Delsarte–Yudin bounds for 25 particles on the sphere S² with the attractive–repulsive power law r³ − 2r²

N = 25 classical particles lie on the unit sphere in ℝ³, and r is the chord between two. The energy E sums r³ − 2r² over all 300 pairs, and E₀ is its minimum. Particles may coincide.

Bounds are rounded outwards (lower ones down, upper ones up). Gaps and the slack on the trial come from the printed bounds.

Write r³ − 2r² as f(t), with t = x·y = 1 − r²/2. The zonal polynomials of S² are P₁ = t, P₂ = (3t² − 1)/2, P₃ = (5t³ − 3t)/2, P₄ = (35t⁴ − 30t² + 3)/8, P₅ = (63t⁵ − 70t³ + 15t)/8, … By the addition theorem, each structure factor S_k = 1 + (2/25) Σ_pairs P_k(t) is a sum of squares. For h = Σ c_k P_k,
E = 312.5 c₀ − 12.5 h(1) + Σ_pairs (f − h) + 12.5 Σ_(k≥1) c_k S_k,
so E₀ ≥ 312.5 c₀ − 12.5 h(1) if h ≤ f and c₁, c₂, … ≥ 0. Numerically f = −0.800 − 0.114 P₁ + 0.762 P₂ + 0.0970 P₃ + 0.0288 P₄ + 0.0117 P₅ + 0.00570 P₆ + … The negative P₁ term rules out h = f.

Linear programs find h, and interval arithmetic proves h ≤ f. The dual optimum (uncertified) gives a particle w partners at each contact point t, and its first negative S_k shows the least degree worth trying next.
degree | t (w) with w ≥ 0.01 | f(t) | lower bound | next S_k ≤ −0.002 (k ≤ 30) | seconds
1 | 0.111 (24) | −1.185 | −355.6 | S₂ = −11 | 0.05
2 | 0.553 (24) | −0.943 | −282.9 | S₃ = −8.8 | 0.06
3 | −0.011 (10.7), 0.743 (13.3) | −1.169, −0.659 | −266.07 | S₅ = −4.7 | 0.05
5 | 0.128 (13.4), 0.818 (10.6) | −1.185, −0.508 | −265.57 | S₆ = −6.2 | 0.05
7 | −0.064 (8.1), 0.511 (9.9), 0.888 (6) | −1.152, −0.989, −0.342 | −264.83 | S₉ = −4.7 | 0.05
9 | −0.024 (8.9), 0.285 (1.2), 0.626 (10.3), 0.947 (3.5) | −1.165, −1.15, −0.849, −0.177 | −264.71 | S₁₀ = −4.1 | 0.06
12 | −0.066 (7.8), 0.406 (6.1), 0.712 (7.3), 0.952 (2.9) | −1.151, −1.081, −0.715, −0.162 | −264.69 | S₁₃ = −4.0 | 0.06
16 | −0.095 (6.8), 0.286 (4.7), 0.619 (7.3), 0.85 (3.5), 0.971 (1.6) | −1.139, −1.15, −0.859, −0.436, −0.102 | −264.67 | S₁₇ = −3.8 | 0.08
30 | −0.102 (6.2), …, 0.75 (3), 0.847 (1.8), 0.943 (1.4), 0.984 (0.75) | −1.136, …, −0.646, −0.443, −0.19, −0.058 | −264.66 | – | 0.1

The best of 300 descents has, numerically, the point group Cs and 14 kinds of site, with t from −0.67 to 0.940. Its S_k start 8.2, 0.11, 0.65, 0.074, 0.42, 0.44. Its verified energy gives −264.66 ≤ E₀ ≤ −259.73. Random positions average −240.00, so the correlation energy (the amount that the upper bound saves) is 19.73. Relative to the correlation energy, the gap is 486% at degree 1, 117% at 2, 32% at 3, 30% at 5, 26% at 7, 25% at 9, 25% at 12, 25% at 16 and 25% at 30.

A short certificate is exactly
h = −0.8482 + 0.64 P₂ + 0.176 P₃ + 0.008 P₅ + 0.012 P₆,
with h ≤ f proved on 13 subintervals. It has h(1) = −0.0122 against f(1) = 0, so E₀ ≥ −264.91. Its slack on the trial is 5.18. From unrounded values, the S_k supply 45.9% of that, including S₂ (16.3%) and S₃ (27.5%). The table shares out the rest, assigning the trial's pairs to the nearest local minimum of f − h.
t | P₂, P₃, P₅, P₆ | f | h | pairs | share of slack
−0.07 | −0.493, 0.104, −0.128, −0.281 | −1.1494 | −1.1496 | 124 | 51.6%
0.533 | −0.074, −0.421, 0.013, 0.294 | −0.9653 | −0.9659 | 99 | 1.6%
0.886 | 0.677, 0.41, −0.125, −0.309 | −0.3471 | −0.3472 | 77 | 0.9%

The same h gives E₀ ≥ −0.4241N² + 0.0061N for every N.
N | lower | upper
23 | −224.21 | −219.83
24 | −244.14 | −239.36
25 | −264.91 | −259.73
26 | −286.54 | −280.93
27 | −309.01 | −302.96